A quantum Hall bilayer at total filling 2/3 of the lowest Landau level, with softened Coulomb repulsion

Spin-polarized electrons, half in each of two infinite planes, are confined to the lowest Landau level, at total filling ν = 2/3, with no tunnelling. Lengths are in magnetic lengths ℓ, and energies in e²/ℓ. The Coulomb law is softened over a length 0.8. The pair potential is v(r) = 1/√(r² + 0.64), with transform v̂(k) = 2π exp(−0.8k)/k. Between the layers it is v_o = v(√(r² + d²)), for separations d = 0.3, 1 and 2. We bound ε, the least interaction energy per particle less the uniform mean field, in this projected model.

Bounds are rounded outwards: lower ones and their terms down, and upper ones (the trial states' energies) up. Gaps and percentages come from the printed numbers.

A particle has on average aₘ ≥ 0 partners of relative angular momentum m in its own layer, and bₘ ≥ 0 in the other. The guiding centres Rⱼ have three nonnegative structure factors s = ⟨|Σⱼσⱼ exp(ik·Rⱼ)|²⟩/N, averaged over angles. In s₊, σ = 1 and the mean density's peak is removed; in s₋, σ = ±1 by layer; and in sₓ, σ flips the layer. With [f] = ∫s f exp(−x/2) dx, x = k² and Laguerre's Lₘ(x),

aₘ = 2/3 − 2(−1)ᵐ + ([Lₘ]₊ + [Lₘ]₋)/2, bₘ = 2/3 + ([Lₘ]₊ − [Lₘ]₋)/2, [Lₘ]ₓ = (−1)ᵐ(2 − bₘ).

The last relation holds because swapping a pair's labels is, by the statistics, swapping its positions. Likewise aₘ = 0 for even m. With U_± = (v̂ ± v̂_o)/(8π), ε = ε₀ + ([U₊]₊ + [U₋]₋)/2, where ε₀ = −½∫(U₊ + U₋) exp(−x/2) dx = −0.36566, rounded down. Since s ≥ 0, any W ≤ U has [W] ≤ [U], and any Y ≥ 0 has [Y] ≥ 0. A certificate is a W whose moment the constraints bound from below. Interval arithmetic proves each inequality for all x > 0.

d = 0.3.
W₊ = 0.061L₀ + 0.007L₁ = 0.068 − 0.007x ≤ U₊
W₋ = 0.005L₀ + 0.001L₁ = 0.006 − 0.001x ≤ U₋

x | 0.5 | 1 | 2 | 4 | 6 | 10 | 15
U₊ | 0.3940 | 0.2187 | 0.1098 | 0.0479 | 0.0270 | 0.0116 | 0.0053
W₊ | 0.0645 | 0.0610 | 0.0540 | 0.0400 | 0.0260 | −0.0020 | −0.0370
U₋ | 0.0076 | 0.0059 | 0.0042 | 0.0026 | 0.0018 | 0.0010 | 0.0006
W₋ | 0.0055 | 0.0050 | 0.0040 | 0.0020 | 0 | −0.0040 | −0.0090

So [W₊]₊ + [W₋]₋ = 0.116 − 0.136ν + 0.056b₀ + 0.008a₁ + 0.006b₁, and ε ≥ −0.36566 + 0.01266 = −0.35300.

d = 1.
W₊ = 0.0576L₀ + 0.00815L₁ = 0.06575 − 0.00815x ≤ U₊
W₋ = 0.0359L₀ + 0.00815L₁ = 0.04405 − 0.00815x ≤ U₋

x | 0.5 | 1 | 2.4 | 4.9 | 7 | 10 | 15
U₊ | 0.3438 | 0.1818 | 0.0689 | 0.0259 | 0.0146 | 0.0077 | 0.0034
W₊ | 0.0617 | 0.0576 | 0.0462 | 0.0258 | 0.0087 | −0.0158 | −0.0565
U₋ | 0.0579 | 0.0429 | 0.0245 | 0.0126 | 0.0082 | 0.0049 | 0.0025
W₋ | 0.0400 | 0.0359 | 0.0245 | 0.0041 | −0.0130 | −0.0375 | −0.0782

So [W₊]₊ + [W₋]₋ = 0.1544 − 0.1315ν + 0.0217b₀ + 0.0163a₁, and ε ≥ −0.36566 + 0.03336 = −0.33230.

d = 2.
W₊ = 0.064L₀ + 0.013L₁ = 0.077 − 0.013x ≤ U₊
W₋ = 0.058L₀ + 0.013L₁ = 0.071 − 0.013x ≤ U₋

x | 0.5 | 1 | 2 | 2.8 | 3.5 | 7 | 10 | 15
U₊ | 0.2779 | 0.1413 | 0.0654 | 0.0432 | 0.0323 | 0.0117 | 0.0064 | 0.0029
W₊ | 0.0705 | 0.0640 | 0.0510 | 0.0406 | 0.0315 | −0.0140 | −0.0530 | −0.1180
U₋ | 0.1237 | 0.0833 | 0.0486 | 0.0351 | 0.0275 | 0.0111 | 0.0062 | 0.0029
W₋ | 0.0645 | 0.0580 | 0.0450 | 0.0346 | 0.0255 | −0.0200 | −0.0590 | −0.1240

So [W₊]₊ + [W₋]₋ = 0.192 − 0.154ν + 0.006b₀ + 0.026a₁, and ε ≥ −0.36566 + 0.04466 = −0.32100.

Upper bounds come from Hartree–Fock states. In a coherent one every electron is in the layers' even superposition, and in a staggered one each layer has its own shifted copy of the pattern.

State | d = 0.3 | d = 1 | d = 2
coherent uniform occupation | −0.2401 | −0.2168 | −0.1882
coherent stripes | −0.3081 (period 4.5) | −0.2817 (period 4.5) | −0.2474 (period 4.6)
coherent triangular Wigner crystal | −0.3192 (of holes) | −0.2920 (of holes) | −0.2561 (of holes)
coherent triangular crystal of 2-particle bubbles | −0.3067 (of holes) | −0.2813 (of holes) | −0.2478 (of holes)
staggered stripes | −0.3063 (period 8.9) | −0.2780 (period 6.6) | −0.2623 (period 4.9)
staggered triangular Wigner crystal | −0.2888 | −0.2851 | −0.2822
staggered square Wigner crystal | −0.2952 | −0.2879 | −0.2818

Optimized lower bounds follow, first from the pair constraints up to a given m, and last with one group of them left out.

Constraints | d = 0.3 | d = 1 | d = 2 | Time
s ≥ 0 alone | −0.3657 | −0.3657 | −0.3657 | –
m ≤ 1 | −0.3525 | −0.3323 | −0.3203 | 0.07 s
m ≤ 3 | −0.3525 | −0.3315 | −0.3151 | 0.09 s
m ≤ 5 | −0.3519 | −0.3314 | −0.3148 | 0.1 s
m ≤ 7 | −0.3510 | −0.3310 | −0.3148 | 0.2 s
m ≤ 11 | −0.3507 | −0.3304 | −0.3147 | 0.3 s
m ≤ 15 | −0.3505 | −0.3303 | −0.3146 | 0.4 s
m ≤ 19 | −0.3505 | −0.3303 | −0.3146 | 0.5 s
m ≤ 19 without the statistics' zeros | −0.3517 | −0.3304 | −0.3150 | –
m ≤ 18 without aₘ ≥ 0 | −0.3507 | −0.3381 | −0.3304 | –
m ≤ 19 without bₘ ≥ 0 | −0.3610 | −0.3357 | −0.3161 | –
m ≤ 19 without sₓ ≥ 0 | −0.3506 | −0.3307 | −0.3146 | –

With gaps relative to the best trial energy:
At d = 0.3, −0.3505 ≤ ε ≤ −0.3192 (9.8%).
At d = 1, −0.3303 ≤ ε ≤ −0.2920 (13%).
At d = 2, −0.3146 ≤ ε ≤ −0.2822 (11%).

The first amplitudes at the relaxations' optima are uncertified, and 0 means under 0.0005.

m | 0 | 1 | 2 | 3 | 4 | 5 | 6 | 7
pseudopotential Vₘ in a layer | 0.594 | 0.402 | 0.317 | 0.269 | 0.237 | 0.214 | 0.197 | 0.183
d = 0.3, Vₘ across | 0.580 | 0.398 | 0.315 | 0.268 | 0.236 | 0.214 | 0.197 | 0.183
d = 0.3, aₘ | 0 | 0 | 0 | 2.31 | 0 | 0 | 0 | 1.64
d = 0.3, bₘ | 0 | 0.42 | 2.90 | 0.66 | 0 | 0 | 0 | 0.78
d = 1, Vₘ across | 0.488 | 0.364 | 0.298 | 0.258 | 0.230 | 0.209 | 0.193 | 0.180
d = 1, aₘ | 0 | 0 | 0 | 1.50 | 0 | 1.70 | 0 | 1.55
d = 1, bₘ | 0 | 0.49 | 2.97 | 0.74 | 0 | 0 | 0 | 0
d = 2, Vₘ across | 0.361 | 0.300 | 0.260 | 0.232 | 0.211 | 0.195 | 0.182 | 0.171
d = 2, aₘ | 0 | 0 | 0 | 0.45 | 0 | 4.95 | 0 | 0.48
d = 2, bₘ | 0 | 0.83 | 2.85 | 0.04 | 0 | 0.27 | 0 | 0.20